Cluster expansion of a lattice gas on the tetragonal lattice of chains: how to share the energy among clusters

The infinite tetragonal lattice of chains consists of the integer points (x, y, z), with metric R² = 3x² + 3y² + z². Each site has an occupation n = 0 or 1, and H = Σ V nᵢnⱼ + Σ W nᵢnⱼnₖ + Σ Y nᵢnⱼnₖnₗ − Σ μ nᵢ, counting each pair once, with couplings labelled by symmetry class. W acts on every image of the straight row (0,0,0), (0,0,1), (0,0,2) (1 per site). Y acts on every image of the rectangle (0,0,0), (1,0,0), (0,0,1), (1,0,1) (2 per site).

class | R² | example | pairs per site
1 | 1 | (0,0,0) to (0,0,1) | 1
2 | 3 | (0,0,0) to (1,0,0) | 2
3 | 4 | (0,0,0) to (1,0,1), Δz = ±1 | 4

Bound the ground-state energy per site, E₀, for (V₁, V₂, V₃, W, Y, μ) = (3, 1, 1, 1, −1, 11), (10, 4, 3, 2, 1, 11) and (8, −5, 3, 1, 2, 40).

With spatial averages θ = ⟨n⟩, P = ⟨nᵢnⱼ⟩, T = ⟨nᵢnⱼnₖ⟩ and U = ⟨nᵢnⱼnₖnₗ⟩, the energy per site is E = V₁P₁ + 2V₂P₂ + 4V₃P₃ + WT + 2YU − μθ. If a cluster's energy ε averages to E over its symmetry images, then E₀ ≥ min ε. Equal shares divide each coefficient by the number of such terms in the cluster. Optimized shares, from a linear program, move weight between terms that are congruent under the lattice's symmetries. Consistent marginals also allow differences of congruent products that are not in H, which average to zero too. Every bound is checked exactly on all states. The clusters need not be nested, and a site's letter also stands for its value.

sites | cluster | terms in θ, P₁, P₂, P₃, T, U | states up to symmetry
6 | a (0,0,0), b (1,0,0), c (0,0,1), d (1,0,1), e (0,0,2), f (1,0,2) | 6, 4, 3, 4, 2, 2 | 24
8 | a (0,0,−1), b (1,0,−1), c (0,0,0), d (1,0,0), e (0,1,0), f (1,1,0), g (0,0,1), k (1,0,1) | 8, 4, 6, 8, 2, 2 | 88
12 | a (0,0,0), b (1,0,0), c (0,1,0), d (1,1,0), e (0,0,1), f (1,0,1), g (0,1,1), k (1,1,1), l (0,0,2), m (1,0,2), o (0,1,2), p (1,1,2) | 12, 8, 12, 16, 4, 8 | 378
14 | a (0,0,−2), b (0,0,−1), c (0,−1,0), d (−1,0,0), e (0,0,0), f (1,0,0), g (0,1,0), k (0,−1,1), l (−1,0,1), m (0,0,1), o (1,0,1), p (0,1,1), r (0,0,2), s (0,0,3) | 14, 9, 8, 16, 4, 4 | 1812

The 6-site cluster can be checked by hand. The table below lists its states up to symmetry, with their sums of the terms in θ, P₁, P₂, P₃, T, U, and their energies.
For (3, 1, 1, 1, −1, 11), equal shares for (θ, P₁, P₂, P₃, T, U) are (−11/6, 3/4, 2/3, 1, 1/2, −1), which gives ε₁ ≥ −6. Adding (3/8)(a + b + e + f) − (3/4)(c + d), which averages to 0, gives ε₁′ ≥ −9/2.
For (10, 4, 3, 2, 1, 11), equal shares are (−11/6, 5/2, 8/3, 3, 1, 1), which gives ε₂ ≥ −11/3. Adding (11/24)(a + b + e + f) − (11/12)(c + d) − (1/24)(ab + ef) + (1/12)cd, which averages to 0, gives ε₂′ ≥ −11/4.
For (8, −5, 3, 1, 2, 40), equal shares are (−20/3, 2, −10/3, 3, 1/2, 2), which gives ε₃ ≥ −100/3. Adding (23/12)(a + b + e + f) − (23/6)(c + d) + (1/6)(ab + ef) − (1/3)cd, which averages to 0, gives ε₃′ ≥ −76/3.

abcdef | sums of its terms | 12ε₁ | 24ε₁′ | 6ε₂ | 8ε₂′ | 6ε₃ | 12ε₃′
000000 | 0, 0, 0, 0, 0, 0 | 0 | 0 | 0 | 0 | 0 | 0
000001 | 1, 0, 0, 0, 0, 0 | −22 | −35 | −11 | −11 | −40 | −57
000011 | 2, 0, 1, 0, 0, 0 | −36 | −54 | −6 | −1 | −100 | −152
000100 | 1, 0, 0, 0, 0, 0 | −22 | −62 | −11 | −22 | −40 | −126
000101 | 2, 1, 0, 0, 0, 0 | −35 | −79 | −7 | −13 | −68 | −159
000110 | 2, 0, 0, 1, 0, 0 | −32 | −73 | −4 | −9 | −62 | −147
000111 | 3, 1, 1, 1, 0, 0 | −37 | −74 | 16 | 21 | −110 | −218
001100 | 2, 0, 1, 0, 0, 0 | −36 | −108 | −6 | −22 | −100 | −296
001101 | 3, 1, 1, 1, 0, 0 | −37 | −101 | 16 | 11 | −110 | −293
001111 | 4, 2, 2, 2, 0, 1 | −42 | −102 | 60 | 73 | −128 | −304
010001 | 2, 0, 0, 0, 0, 0 | −44 | −70 | −22 | −22 | −80 | −114
010010 | 2, 0, 0, 0, 0, 0 | −44 | −70 | −22 | −22 | −80 | −114
010011 | 3, 0, 1, 0, 0, 0 | −58 | −89 | −17 | −12 | −140 | −209
010101 | 3, 2, 0, 0, 1, 0 | −42 | −84 | 3 | 4 | −93 | −186
010110 | 3, 1, 0, 1, 0, 0 | −45 | −90 | 0 | 0 | −90 | −180
010111 | 4, 2, 1, 1, 1, 0 | −44 | −79 | 26 | 38 | −135 | −245
011001 | 3, 0, 0, 2, 0, 0 | −42 | −84 | 3 | 4 | −84 | −168
011011 | 4, 1, 1, 2, 0, 0 | −47 | −85 | 23 | 34 | −132 | −239
011101 | 4, 2, 1, 2, 1, 0 | −32 | −82 | 44 | 52 | −117 | −284
011110 | 4, 2, 1, 2, 0, 0 | −38 | −94 | 38 | 44 | −120 | −290
011111 | 5, 3, 2, 3, 1, 1 | −37 | −83 | 88 | 114 | −135 | −295
110011 | 4, 0, 2, 0, 0, 0 | −72 | −108 | −12 | −2 | −200 | −304
110111 | 5, 2, 2, 2, 1, 0 | −46 | −74 | 49 | 72 | −177 | −304
111111 | 6, 4, 3, 4, 2, 2 | −36 | −72 | 138 | 184 | −150 | −300

For (3, 1, 1, 1, −1, 11), take particles only where z ≡ 0 mod 2 (2-site cell, space group P4/mmm). Its moments (θ, P₁, P₂, P₃, T, U) are (1/2, 0, 1/2, 0, 0, 0), so E₀ ≤ −9/2. The table gives a lowest state of each cluster under equal shares, and its lower bounds. Gaps, in brackets, are relative to the ordering energy (a uniformly random configuration’s energy minus this one’s), −13/4 + 9/2 = 5/4. Consistent marginals gain nothing over optimized shares on these clusters.

sites | lowest state | equal | optimized
6 | 110011 | −6 (120%) | −9/2
8 | 11001111 | −21/4 (60%) | −9/2
12 | 111100001111 | −6 (120%) | −9/2
14 | 10110111101101 | −137/21 (162%) | −9/2

So E₀ = −9/2. On 6 sites equal shares pick 110011, which, averaged over the cluster's symmetries, gives ⟨c⟩ = 0 but ⟨a⟩ = 1, although these are congruent.

For (10, 4, 3, 2, 1, 11), take particles only where 2x + 2y + z ≡ 0 mod 4 (4-site cell, space group I4/mmm). Its moments are (1/4, 0, 0, 0, 0, 0), so E₀ ≤ −11/4. Gaps, in brackets, are relative to the ordering energy, 19/8 + 11/4 = 41/8. Consistent marginals gain nothing over optimized shares on these clusters.

sites | lowest state | equal | optimized
6 | 010001 | −11/3 (18%) | −11/4
8 | 01001001 | −33/8 (27%) | −11/4
12 | 011000000110 | −11/3 (18%) | −11/4
14 | 01000001101101 | −33/7 (38%) | −11/4

So E₀ = −11/4.

For (8, −5, 3, 1, 2, 40), take vacancies only where z ≡ 0 mod 3 (3-site cell, space group P4/mmm). Its moments are (2/3, 1/3, 2/3, 1/3, 0, 1/3), so E₀ ≤ −76/3. Gaps, in brackets, are relative to the ordering energy, −137/8 + 76/3 = 197/24. Consistent marginals gain nothing over optimized shares on these clusters.

sites | lowest state | equal | optimized
6 | 110011 | −100/3 (97%) | −76/3
8 | 11001111 | −29 (45%) | −76/3
12 | 111100001111 | −100/3 (97%) | −76/3
14 | 10110111111101 | −1882/63 (55%) | −76/3

So E₀ = −76/3.

The linear programs for the two largest clusters took 0.2 s on 12 sites and 0.9 s on 14 sites.